The Hartree–Fock weight in AlSe, from energy moments

AlSe has a bond of 2.18 Å, with z pointing from Al to Se. Ĥ is the Coulomb Hamiltonian of 9 electrons (38 more are frozen) in 8 orbitals: 10σ² 11σ² 5π⁴ 12σ¹ of Hartree–Fock (ROHF) in cc-pVTZ, and the 3 virtual combinations closest to the STO-3G space. Its rounded integrals define a finite-basis problem, not the continuum one. Energies are in mEh, with totals counted from E(ROHF) = −2641.826 Eh. The spin-averaged Fock levels are 10σ −832 (88% on Se), 11σ −442 (58% on Se), 5π −326 (88% on Se), 12σ −199 (81% on Al), 6π 229 (88% on Al) and 13σ 463 (64% on Al). Percentages are uncertified weights of orbitals on atoms and, below, of vectors in excitations i → a of the ROHF determinant (only the largest are listed).

ψ is the lowest of 616 ²A₁ states (in C₂v), with energy E₀. Bound w = |⟨Φ|ψ⟩|², for the ROHF determinant Φ, from its Lanczos coefficients a_k (diagonal) and b_k, which encode its energy moments, and a sharp floor under the second level. Bounds are rounded outwards. Widths are taken from the printed bounds; other table entries, intermediate steps and diagnostics use unrounded values.

As exceptions, (V/D)², the share of the variance and the share of the slack come from the printed numbers.

The second ²A₁ level (84% 11σ → 12σ), rounded down, is β = 111. A verified Cholesky factorization of Ĥ − β plus a rank-one term proves that only ψ lies below it (this step needs the whole matrix, and is not timed below). So w is Φ's whole weight below 111. These are the heaviest excitations in ψ, each with the norm V and mean energy D of its part of ĤΦ, and the first-order weight (V/D)² (all uncertified):
excitation | coupling V | energy D | (V/D)² | weight in ψ
11σ 5π → 12σ 6π | 59 | 721 | 0.0067 | 0.0090
5π² → 6π² | 79 | 1004 | 0.0062 | 0.0066
11σ 5π → 6π 13σ | 85 | 1158 | 0.0054 | 0.0058
11σ → 13σ | 52 | 658 | 0.0062 | 0.0057
5π → 6π | 9 | 329 | 0.00075 | 0.0044

Their V² make up 55% of the variance, b₁² = 189.82². With a₁ = 0, Cantelli's inequality gives w ≥ 111²/(111² + 189.82²) ≈ 0.254. Next, a₂ = 1178.00, so the Ritz values are 589 ∓ √(589² + 189.82²) = −29.83 and 1207.83. As E₀ is below the first, averaging (Ĥ − 1207.83)² in Φ gives w ≤ (189.82² + 1207.83²)/1237.66² ≈ 0.976 (Gauss). For the other side, the pivots of the Lanczos matrix minus β start from d₁ = −111, with d₂ = 1178.00 − 111 + 189.82²/111 = 1391.6. Closing the chain with a* = β + b₂²/d₂ = 111 + 585.77²/1391.6 = 357.6 makes β an eigenvalue, with the levels −77.3, 111 and 1501.9 (Gauss–Radau) and the lowest eigenvector (1, −0.4071, 0.5484). No spectrum with these moments has less weight below β (Chebyshev–Markov–Stieltjes), so w ≥ 1/(1 + 0.4071² + 0.5484²) ≈ 0.681.

Repeating this for 10 steps (5 ms to find a_k and b_k), the lowest levels also enclose E₀ (Lehmann, Ritz). The last column uses the uncertified w = 0.95128:
k | a_k | b_k | d_k | a* | E₀ ≥ | E₀ ≤ | w ≥ | w ≤ | width/(1 − w)
1 | 0 | 190 | −111 | −214 | −324.6 | 0 | 0.254 | 1 | 15
2 | 1178 | 586 | 1392 | 358 | −77.3 | −29.8 | 0.681 | 0.976 | 6.1
3 | 2091 | 1113 | 1734 | 826 | −48.1 | −34.2 | 0.851 | 0.967 | 2.4
4 | 2792 | 1550 | 1967 | 1332 | −41.3 | −35.6 | 0.906 | 0.962 | 1.1
5 | 3329 | 1794 | 1997 | 1722 | −39.2 | −36.3 | 0.926 | 0.959 | 0.68
6 | 3877 | 1874 | 2155 | 1741 | −38.2 | −36.7 | 0.937 | 0.956 | 0.39
7 | 3889 | 1708 | 2148 | 1469 | −37.65 | −36.92 | 0.943 | 0.955 | 0.25
8 | 3296 | 1682 | 1827 | 1658 | −37.42 | −37.04 | 0.9470 | 0.9530 | 0.12
9 | 3873 | 1555 | 2215 | 1202 | −37.27 | −37.09 | 0.9493 | 0.9523 | 0.062
10 | 3507 | 2139 | 2304 | 2097 | −37.211 | −37.119 | 0.9502 | 0.9521 | 0.039

At k = 3, 86% of the slack is in the lower bound, whose spectrum puts 0.13 at 111. The true second level has 0.0021, and the heaviest excited levels have 0.0087 at 268 (83% 5π → 6π), 0.0050 at 327 (80% 5π → 6π) and 0.0046 at 921 (59% 11σ² → 6π²), uncertified. Lowering β to 37 or −8 would leave w ≥ 0.638 or 0.194. Knowing E₀ = −37.16 would give Eckart's w ≥ 111/148.16 ≈ 0.749, and Gordon's w ≤ 1/(1 + (37.16/189.82)²) ≈ 0.964, and then [0.916, 0.957] at k = 2, [0.939, 0.955] at k = 3 and [0.9457, 0.9529] at k = 4.

Varying Al–Se, with new orbitals each time:
Al–Se | b₁ | a₂ | b₂ | β | w ≥ (Cantelli) | w at k = 2 | w later | heaviest excitation
1.90 Å | 190 | 1349 | 611 | 146 | 0.371 | [0.786, 0.982] | [0.9616, 0.9646] at k = 8 | 0.83% 5π² → 6π²
2.18 Å | 190 | 1178 | 586 | 111 | 0.254 | [0.681, 0.976] | [0.9493, 0.9523] at k = 9 | 0.90% 11σ 5π → 12σ 6π
2.60 Å | 168 | 914 | 419 | 92 | 0.231 | [0.694, 0.970] | [0.9362, 0.9400] at k = 10 | 1.4% 11σ² → 6π²
2.90 Å | 157 | 846 | 323 | 115 | 0.349 | [0.816, 0.969] | [0.9503, 0.9544] at k = 8 | 1.9% 11σ² → 6π²
3.50 Å | 150 | 778 | 204 | 158 | 0.527 | [0.916, 0.967] | [0.9584, 0.9634] at k = 4 | 2.3% 11σ² → 6π²

So w is lower at 2.60 Å than at any other value shown.